Building the Kantorovich potential of three electrons on 7 sites of a simple cubic lattice

A finite lattice model has three electrons, at most one per site. The sites are A (1,2,0), B (2,2,0), C (1,0,1), D (1,1,1), E (0,2,1), F (1,2,1), G (1,3,1). The screened pair energy 120 exp(−r/3)/r is rounded to w = 86, 53, 39, 31, 25, 22, 15 at squared distances r² = 1, 2, 3, 4, 5, 6, 9. The mean occupations are ρ = A 0.35, B 0.25, C 0.6, D 0.5, E 0.55, F 0.4, G 0.35. A plan is a mixture of configurations (lists of occupied sites) with these means, and V is the least mean repulsion of any plan. No quantum state with these occupations has less.

The pair energies are
   B  C  D  E  F  G
A 86 25 53 53 86 53
B    22 39 25 53 39
C       86 25 31 15
D          53 86 31
E             86 53
F                86

Given any potential u on the sites, call a configuration's repulsion minus its sum of u its net energy. If c is the lowest of the 35 net energies, averaging gives V ≥ c + Σ u_i ρ_i. Start from the potential of ρ less the one unit of charge nearest the site (its own first), rounded: u = A 89, B 60, C 54, D 111, E 82, F 131, G 69. The lowest is BCF, with c = 106 − 60 − 54 − 131 = −139, so V ≥ −139 + 255.7 = 116.7.

If every lowest configuration has at most k electrons in a set S, but ρ(S) > k, raising u on S by δ gains δ(ρ(S) − k), until a fuller configuration ties. Each step scans many sets for an S with a large gain. It lists the configurations that are lowest, then one that ties with them soonest and its present net energy.
1. S = ACEG has ρ = 1.85 but gets 1 from BCF. ACF has 2 there, at 142 − 89 − 54 − 131 = −132, so δ = 7. Now u = (96, 60, 61, 111, 89, 131, 76), c = −146, V ≥ 122.65.
2. S = CD has ρ = 1.1 but gets 1 from ACF, ADG, BCF. CDG has 2 there, at 132 − 61 − 111 − 76 = −116, so δ = 30. Now u = (96, 60, 91, 141, 89, 131, 76), c = −176, V ≥ 125.65.
3. S = EFG has ρ = 1.3 but gets 1 from ACF, ADG, BCF, CDG. CEF has 2 there, at 142 − 91 − 89 − 131 = −169, so δ = 7. Now u = (96, 60, 91, 141, 96, 138, 83), c = −183, V ≥ 127.75.
4. S = ABCDE has ρ = 2.25 but gets 2 from ACF, ADG, BCF, CDG, CEF, DEG. ACE has 3 there, at 103 − 96 − 91 − 96 = −180, so δ = 3. Now u = (99, 63, 94, 144, 99, 138, 83), c = −189, V ≥ 128.5.

The lowest configurations can now be mixed into ρ, and such a plan attains the bound:
probability | configuration | repulsion | sum of u
0.3 | CEF | 25 + 31 + 86 = 142 | 331
0.25 | ADG | 53 + 53 + 31 = 137 | 326
0.15 | BDE | 39 + 25 + 53 = 117 | 306
0.1 | ACE | 25 + 53 + 25 = 103 | 292
0.1 | BCF | 22 + 53 + 31 = 106 | 295
0.1 | CDG | 86 + 15 + 31 = 132 | 321
Hence V = 0.3·142 + 0.25·137 + 0.15·117 + 0.1·103 + 0.1·106 + 0.1·132 = 128.5, which is 65.61 below the mean field, Σ_{i<j} w_ij ρ_i ρ_j ≈ 194.11. Relative to that 65.61, the gap was 18% initially, 8.9% after step 1, 4.3% after step 2 and 1.1% after step 3.

Since c doesn't depend on ρ, the same u is a tangent bound for every other density:
charge moved | tangent bound | exact | an optimal plan
0.05 from B to F | 128.5 + 0.05·75 = 132.25 | 132.25 | 0.35 CEF + 0.25 ADG + 0.15 BDE + 0.1 CDG + 0.05 ACE + 0.05 ACF + 0.05 BCF
0.2 from G to E | 128.5 + 0.2·16 = 131.7 | 132.3 | 0.3 CEF + 0.25 BDE + 0.1 ACE + 0.1 ACF + 0.1 ADE + 0.1 CDG + 0.05 ADG
0.25 from G to B | 128.5 − 0.25·20 = 123.5 | 123.5 | 0.4 BDE + 0.25 ACF + 0.1 ACE + 0.1 BCF + 0.1 CDG + 0.05 CEF
0.35 from A to D | 128.5 + 0.35·45 = 144.25 | 148.25 | 0.25 BDE + 0.25 CDF + 0.2 CDG + 0.15 CEF + 0.15 DEG